A local energy with a node for a well with exponential walls

(a) A particle on the line has H = −d²/dx² + V with V = 4e^(−2x) − 2e^(−x) + e^(2x) (ħ²/2m = 1). E₀ < E₁ < … are its levels. Bound the excited level E₁.
(b) As in (a), with V = 4e^(−2x) − 2e^(−x) + 4e^(2x).

Bounds are rounded outwards (lower ones down, upper ones up). Gaps and percentages come from the rounded numbers as printed.

(a) Put y = e^(−x) > 0, so that y′ = −y and V = 4y² − 2y + 1/y².

Let ξ = P exp(−∫W dx) have one node. States that vanish at ξ's node form a subspace of codimension one, on which Barta's argument works on each side, so E₁ ≥ inf U with U = Hξ/ξ = V + W′ − W² + (2WP′ − P″)/P. W is chosen to cancel the pole, and primes mean d/dx.

Take P = y − 4/5 and W = 22/(25y) − 2y. Then
  2WP′ − P″ = 4y² − y − 44/25 = (4y + 11/5)(y − 4/5)
  V + W′ − W² = 88/25 + 22/(25y) + 141/(625y²)
  U = 4y + 143/25 + 22/(25y) + 141/(625y²)
  y²(U − 754/75) = 4y³ − 13y²/3 + 22y/25 + 141/625 = (y − 3/5)²(4y + 7/15) + 36/625 ≥ 0
so E₁ ≥ 754/75 > 10.05.

Take P = y − 3/4 and W = −2y − 1/4 + 15/(16y). Then
  2WP′ − P″ = 4y² − y/2 − 15/8 = (4y + 5/2)(y − 3/4)
  V + W′ − W² = −y + 59/16 + 45/(32y) + 31/(256y²)
  U = 3y + 99/16 + 45/(32y) + 31/(256y²)
  y²(U − 21/2) = 3y³ − 69y²/16 + 45y/32 + 31/256 = (y − 3/4)²(3y + 3/16) + 1/64 ≥ 0
so E₁ ≥ 21/2 = 10.5.

Upper bound. The eigenvalues of H on any two-dimensional subspace, its Ritz values, lie above E₀ and E₁ in turn. Take φ = y⁴ e^(−5y) and the orthogonal χ = (y − 4/5)φ. Matrix elements are taken as (g, Hh) = ∫(g′h′ + Vgh). Averaging over the normalized φ², ⟨yⁿ⁺¹⟩/⟨yⁿ⟩ = (n + 8)/10, so ⟨1/y²⟩ = 50/21, ⟨1/y⟩ = 10/7, ⟨y⟩ = 4/5, ⟨y²⟩ = 18/25, ⟨y³⟩ = 18/25 and ⟨y⁴⟩ = 99/125. Then
  (φ, Hφ) = ⟨29y² − 42y + 16 + 1/y²⟩ = 522/25 − 168/5 + 16 + 50/21 = 2972/525
  (φ, Hχ) = ⟨29y³ − 351y²/5 + 268y/5 − 64/5 + 1/y − 4/(5y²)⟩ = 522/25 − 6318/125 + 1072/25 − 64/5 + 10/7 − 40/21 = −158/2625
  (χ, Hχ) = ⟨29y⁴ − 492y³/5 + 2969y²/25 − 1472y/25 + 281/25 − 8/(5y) + 16/(25y²)⟩ = 2871/125 − 8856/125 + 53442/625 − 5888/125 + 281/25 − 16/7 + 32/21 = 13142/13125
  ‖χ‖² = ⟨y² − 8y/5 + 16/25⟩ = 18/25 − 32/25 + 16/25 = 2/25
The Ritz values solve (E − 2972/525)(E − 6571/525) = 12482/275625, so E₀ ≤ 3181/350 − √((3599/1050)² + 12482/275625) < 5.66 and E₁ ≤ 3181/350 + √((3599/1050)² + 12482/275625) < 12.53.

So 10.50 ≤ E₁ ≤ 12.53, a gap of 32% of the spacing E₁ − E₀ (6.33). Numerically (uncertified) E₁ ≈ 11.808. On the same scale the lower bounds 10.05 and 10.50 miss it by 28% and 21%, and the upper by 11%.

(b) Put y = e^(−x) > 0, so that y′ = −y and V = 4y² − 2y + 4/y².

Take P = y − 9/8 and W = 63/(32y) − 2y. Then
  2WP′ − P″ = 4y² − y − 63/16 = (4y + 7/2)(y − 9/8)
  V + W′ − W² = 63/8 + 63/(32y) + 127/(1024y²)
  U = 4y + 91/8 + 63/(32y) + 127/(1024y²)
  y²(U − 103/6) = 4y³ − 139y²/24 + 63y/32 + 127/1024 = (y − 3/4)²(4y + 5/24) + y/32 + 7/1024 ≥ 0
so E₁ ≥ 103/6 > 17.16.

Take P = y − 17/16 and W = −2y − 1/4 + 255/(128y). Then
  2WP′ − P″ = 4y² − y/2 − 255/64 = (4y + 15/4)(y − 17/16)
  V + W′ − W² = −y + 253/32 + 765/(256y) + 511/(16384y²)
  U = 3y + 373/32 + 765/(256y) + 511/(16384y²)
  y²(U − 141/8) = 3y³ − 191y²/32 + 765y/256 + 511/16384 = 3y(y − 191/192)² + 239y/12288 + 511/16384 ≥ 0
so E₁ ≥ 141/8 > 17.62.

Upper bound. Take φ = y⁵ e^(−9y/2) and the orthogonal χ = (y − 10/9)φ. Averaging over the normalized φ², ⟨yⁿ⁺¹⟩/⟨yⁿ⟩ = (n + 10)/9, so ⟨1/y²⟩ = 9/8, ⟨1/y⟩ = 1, ⟨y⟩ = 10/9, ⟨y²⟩ = 110/81, ⟨y³⟩ = 440/243 and ⟨y⁴⟩ = 5720/2187. Then
  (φ, Hφ) = ⟨97y²/4 − 47y + 25 + 4/y²⟩ = 5335/162 − 470/9 + 25 + 9/2 = 827/81
  (φ, Hχ) = ⟨97y³/4 − 706y²/9 + 740y/9 − 250/9 + 4/y − 40/(9y²)⟩ = 10670/243 − 77660/729 + 7400/81 − 250/9 + 4 − 5 = −29/729
  (χ, Hχ) = ⟨97y⁴/4 − 989y³/9 + 14611y²/81 − 10100y/81 + 2824/81 − 80/(9y) + 400/(81y²)⟩ = 138710/2187 − 435160/2187 + 1607210/6561 − 101000/729 + 2824/81 − 80/9 + 50/9 = 15734/6561
  ‖χ‖² = ⟨y² − 20y/9 + 100/81⟩ = 110/81 − 200/81 + 100/81 = 10/81
The Ritz values solve (E − 827/81)(E − 7867/405) = 841/65610, so E₀ ≤ 6001/405 − √((622/135)² + 841/65610) < 10.21 and E₁ ≤ 6001/405 + √((622/135)² + 841/65610) < 19.43.

So 17.62 ≤ E₁ ≤ 19.43, a gap of 21% of the spacing E₁ − E₀ (8.70). Numerically (uncertified) E₁ ≈ 18.756. On the same scale the lower bounds 17.16 and 17.62 miss it by 18% and 13%, and the upper by 7.7%.